Weighted clusters for a compass-type model on the J₁–J₂–J₃ honeycomb lattice, K = (−1, −0.5, −0.4)

Spins 1/2 with Pauli matrices σ = (X, Y, Z) sit on the infinite J₁–J₂–J₃ honeycomb lattice. Its 2D cell has two sites (A1, A2), and A2(1,0) is A2 shifted by (1,0) cells. Each cell's twelve bonds form three symmetry classes:
class 1, K₁ = −1: x-bonds A1–A2, A1–A2(1,0), A1–A2(0,1) (first neighbours, making a connected net)
class 2, K₂ = −0.5: y-bonds A1–A1(1,0), A1–A1(0,1), A1–A1(1,−1), A2–A2(1,0), A2–A2(0,1), A2–A2(1,−1) (second neighbours, making separate nets)
class 3, K₃ = −0.4: y-bonds A1–A2(1,1), A1–A2(1,−1), A1–A2(−1,1) (third neighbours, making separate nets)
H = Σ K σᵞᵢσᵞⱼ counts each bond once. Here γ is the bond's own axis. Bound the ground-state energy per site, e.

Bounds are rounded outwards (lower ones down, upper ones up). Gaps and percentages come from the printed numbers.

Let k₁, k₂, k₃ be the means of ⟨σᵞσᵞ⟩ over each class. Then e = −1.5 k₁ − 1.5 k₂ − 0.6 k₃. A site's half of its bonds splits by axis into anticommuting sums, with norms (1.5, 2.1) at A1. Their squares add, so e ≥ −√(1.5² + 2.1²) ≥ −2.5807.

Any state bounds e from above. These repeat a unit along the given cell vectors, perhaps with commuting or disjoint gates on top, so that interval arithmetic can evaluate them on the infinite lattice.
optimized unit | repeated by | e ≤
two unentangled spins | (1,0) (0,1) | −2.1 + 10⁻⁶
two spins with 12 commuting gates exp(−iθSᶻSᶻ), one a bond, in local axes | (1,0) (0,1) | −2.1910
one 16-site cluster | (3,−2) (1,2) | −2.1721
one 16-site cluster joined by three 4-site gates | (2,−2) (1,3) | −2.1913

For Anderson's cluster bound, spread one cell's total couplings, −3 for k₁, −3 for k₂ and −1.2 for k₃, over the matching terms in a cluster, to make an operator W. Averaged over its symmetry copies, ⟨W⟩ = 2e in the ground state, so e ≥ λ/2 for its lowest eigenvalue λ. The weights can be tuned, and other terms added with weights that cancel over equivalent places, since neither changes that average. These are six of 50 clusters tried with tuned weights, each the best trade-off of bound and simplicity in its size range, except IV, picked as a weaker contrast:
I, A1 with four of its twelve neighbours: A1, A2(1,0), A2(0,1), A1(1,0), A1(0,1)
II, a 5-site simplex with two of its 19 neighbours: A1, A2, A1(0,−1), A2(1,0), A2(1,−1), A2(0,1), A2(0,−1)
III, a class-2 triangle with six of its 21 neighbours: A1, A1(1,0), A1(0,1), A2(1,0), A2(0,1), A2(1,1), A1(1,1), A1(1,−1), A1(−1,1)
IV, a class-2 triangle with six of its 19 neighbours: A1, A1(1,0), A1(1,−1), A2, A2(0,1), A2(2,0), A2(1,1), A2(1,−1), A2(2,−1)
V, a 5-site simplex with six of its 19 neighbours: A1, A2, A1(0,−1), A2(1,0), A2(1,−1), A1(1,−1), A1(−1,0), A2(0,1), A2(0,−1), A1(1,0), A1(1,−2)
VI, a 6-site simplex with six of its 18 neighbours: A1, A2, A1(0,−1), A2(1,0), A1(1,−1), A2(1,−1), A1(1,0), A1(−1,0), A2(0,1), A2(0,−1), A1(1,−2), A2(2,−1)

The table has certified lower bounds on e, with the number of free weights in brackets. The gap is from a row's best bound to the best trial state's energy, relative to that energy's magnitude, 2.1913.
cluster | sites | bonds by class | equal weights | tuned weights | added pair terms | added four-site terms | gap | seconds
I | 5 | 4+4+2 | −2.3041 | −2.2883 (3) | −2.2772 (9) | −2.2772 (24) | 3.9% | <0.1
II | 7 | 6+8+2 | −2.2828 | −2.2328 (6) | −2.2217 (18) | −2.2130 (78) | 0.99% | 0.6
III | 9 | 9+12+3 | −2.2399 | −2.2104 (3) | −2.2024 (9) | −2.2001 (45) | 0.40% | 2
IV | 9 | 6+9+6 | −2.3086 | −2.2675 (2) | −2.2392 (6) | −2.2385 (12) | 2.2% | 0.7
V | 11 | 11+16+7 | −2.2358 | −2.1975 (16) | −2.1949 (72) | not run | 0.16% | 15
VI | 12 | 12+18+9 | −2.2330 | −2.1957 (3) | −2.1947 (9) | not run | 0.16% | 2
On VI, tuned weights close 89% of the gap from −2.2330 and added pair terms 2.4%. The 7 sites of II beat the 9 of IV by 0.0255.

Number the sites of VI from 1 to 12. Each row's terms share its weight evenly.
for | terms | equal weight | mean in a ground state of that W | tuned weight
k₁ | 1–2, 1–4, 2–3, 3–6, 4–5, 5–6 | −1.5 | 0.184 | −2
k₁ | 1–9, 2–8, 3–10, 4–7, 5–12, 6–11 | −1.5 | 0.198 | −1
k₂ | 1–3, 1–5, 2–4, 2–6, 3–5, 4–6 | −1 | 0.903 | −1.8
k₂ | 1–7, 1–8, 2–9, 2–10, 3–8, 3–11, 4–9, 4–12, 5–7, 5–11, 6–10, 6–12 | −2 | 0.931 | −1.2
k₃ | 1–6, 2–5, 3–4 | −0.4 | 0.902 | −1.7
k₃ | 7–9, 7–12, 8–9, 8–10, 10–11, 11–12 | −0.8 | 0.959 | 0.5
Equal weights let k₂ be 0.903 on 1–3 but 0.931 on the equivalent 1–7. Tuning gives these two terms the weights −0.30 and −0.10, and both means become 0.944 in a mixture of the tuned W's lowest states. With these rounded weights, interval Cholesky factorization proves W ≥ −4.3917, so e ≥ −2.1959. The table's −2.1957 comes from a separate certificate, with the weights tuned to seven decimals.

The best lower bound is the table's entry for VI with added pair terms, whose certificate isn't printed. So −2.1947 ≤ e ≤ −2.1913, which is 0.0913 to 0.0947 below the unentangled state's −2.1. Diagonalizing 16 sites with periods (3,−2) (1,2) gives an uncertified −2.1926.
uncertified mean | optimum of cluster VI | best trial state | difference × coefficient in e
k₁ | 0.1391 | 0.1247 | 0.0216
k₂ | 0.9455 | 0.9545 | −0.0135
k₃ | 0.9461 | 0.9543 | −0.0049
The last column adds up to 0.0032, which differs from cluster VI's gap of 0.0034 owing to rounding.

Retuning cluster V, without added terms, at other values of K₃ gives these bounds, beside its uncertified means:
K₃ | e ≥ | k₁ | k₂ | k₃
−1 | −3.0648 | 0.09 | 0.98 | 0.98
−0.8 | −2.7727 | 0.10 | 0.97 | 0.97
−0.6 | −2.4830 | 0.12 | 0.96 | 0.96
−0.2 | −1.9211 | 0.21 | 0.89 | 0.89
0 | −1.7022 | 0.54 | 0.59 | 0.0003
0.4 | −2.1975 | 0.15 | 0.94 | −0.94
Used as a trial state at another K₃, the original ground state has energy e + (1.5 k₃)(K₃ + 0.4), which can't be below that row's bound. Since e ≤ −2.1913, K₃ = −0.2 gives k₃ ≥ (−1.9211 + 2.1913)/0.3 ≥ 0.900 and K₃ = −0.8 gives k₃ ≤ (−2.7727 + 2.1913)/(−0.6) ≤ 0.969.